The ground-state spin of Mn₆ as a face-sharing double cubane

All 6 sites are Mn³⁺ (s = 2). H = Σ J Sᵢ·Sⱼ over 11 bonds (model values, cm⁻¹):
J = 20 on 3–4, 5–6
J = 12 on 1–3, 1–4, 1–5, 1–6, 2–3, 2–4, 2–5, 2–6
J = 10 on 1–2
Without diagonalizing, which total spin from 0 to 12 has the least energy E(S)? M is the total Sᶻ.

Bounds are rounded outwards (lower ones down, upper ones up) unless marked “about”. Differences and the percentage come from the printed bounds.

Lieb–Mattis fails on the loop 1–2–3–1, with its 3 antiferromagnetic bonds. A best collinear state turns 2, 3, 5 down and frustrates 1–4, 1–6, 2–3, 2–5, for an energy −584 + 2×192 = −200 and |M| = 0.

S(A) sums the spins on the sites A, and a ⊗ b → c gives the sizes of two spins and of their sum. In a coupled state Sᵢ acts as gᵢS(A) (projection theorem), with g = 1 at first. Joining A to B adds the energy K times the product S(A)·S(B), where K = Σ J gᵢgⱼ over the bonds between them:
  Align S(1,2) to 4: g = 1/2, inner bonds 10×4 = 40.
  S₃ with S₄, 2 ⊗ 2 → 2: product (6 − 6 − 6)/2 = −3, K = 20, energy −60; g scales by 1/2 and 1/2.
  S(1,2) with S(3,4), 4 ⊗ 2 → 2: product (6 − 20 − 6)/2 = −10, K = 4×12×(1/2)×(1/2) = 12, energy −120; g scales by (20 − 10)/6 = 5/3 and −2/3.
  S(1,2,3,4) with S₆, 2 ⊗ 2 → 2: product (6 − 6 − 6)/2 = −3, K = 2×12×(5/6) = 20, energy −60; g scales by 1/2 and 1/2.
  S(1,2,3,4,6) with S₅, 2 ⊗ 2 → 0: product (0 − 6 − 6)/2 = −6, K = 2×12×(5/12) + 20×(1/2) = 20, energy −120.
So min E ≤ 40 − 2×60 − 2×120 = −320, with S = 0. DMRG finds nothing lower, which leaves E(0) ≤ −320. Any sector with a lower bound above that is out.

Split H − 34M into solvable pieces, whose minima add up to a lower bound. M′ is a piece's own M:
  S₃·S₄ − 3M′ is least at 2 ⊗ 2 → 2: −3 − 3×2 = −9; likewise S₅·S₆
  3.5 S(1,3,4)² − 14M′ is least at spin 1: 3.5×2 − 14×1 = −7; likewise S(1,5,6)², S(2,3,4)² and S(2,5,6)²
  2.5 S(1,2,3,4)² − 3M′ is least at spin 0: 2.5×0 − 3×0 = 0; likewise S(1,2,5,6)²
Bonds in several pieces get their full J: 2×5 = 10 on 1–2; 7 + 5 = 12 on 1–3; 2×7 + 5 + 1 = 20 on 3–4 (and bonds equivalent by symmetry). The pieces' fields total 2×14 + 2×3 = 34 on every site. Subtract the squares' s(s+1) terms, 372. The sum is −2×9 − 4×7 − 372 = −418, so at M = S, E(S) ≥ −418 + 34S. That reaches −320 at S ≈ 2.88, and excludes S ≥ 3.

A moment bound minimizes ⟨H⟩ requiring only ⟨O†O⟩ ≥ 0 for spin polynomials O of a given degree (at degree 3, scalars and vectors on connected sites), and that S² acts as S(S+1) in the moments used. Optimality adds two facts about a sector's lowest state: ⟨[H, Sᵢ·Sⱼ×Sₖ]⟩ = 0, and ⟨[O, [H, O]]⟩ ≥ 0 for O = Σ c Sᵢ·Sⱼ. Certified bounds on E(S) (costs are for S = 0), with a dash where one wasn't run:
S | multiplets | degree 1 (4 moments, <0.1 s) ≥ | degree 2 (24, <0.1 s) ≥ | + optimality (24, <0.1 s) ≥ | + degree 3 (86, 0.7 s) ≥ | trial ≤
0 | 65 | −348.01 | −320.61 | −320.61 | −320.01 | −320.00
1 | 180 | −351.86 | −314.24 | −314.24 | −313.01 | −307.99
2 | 260 | −342.01 | −297.40 | – | – | –
3 | 295 | −321.95 | −270.44 | – | – | –
The spins not listed are already excluded.

Degree 1 removes none; degree 2 removes S = 1 and 2. E(0) is enclosed to 0.01 cm⁻¹ (0.0031% of 320). So the ground state has S = 0, as the collinear state suggests. The lowest level of another spin lies between −313.01 + 320 = 6.99 and −307.99 + 320.01 = 12.02 cm⁻¹ higher. In H − hM, no higher spin crosses before h = 6.99 cm⁻¹, about 7.5 T at g = 2 (0.9337 cm⁻¹ per tesla).

Uncertified, symmetrized ⟨Sᵢ·Sⱼ⟩ at S = 0 in the last relaxation (trial state in brackets), for one bond of each symmetry class: 4.00 (4.00) on 1–2, −2.50 (−2.50) on 1–3, −3.00 (−3.00) on 3–4.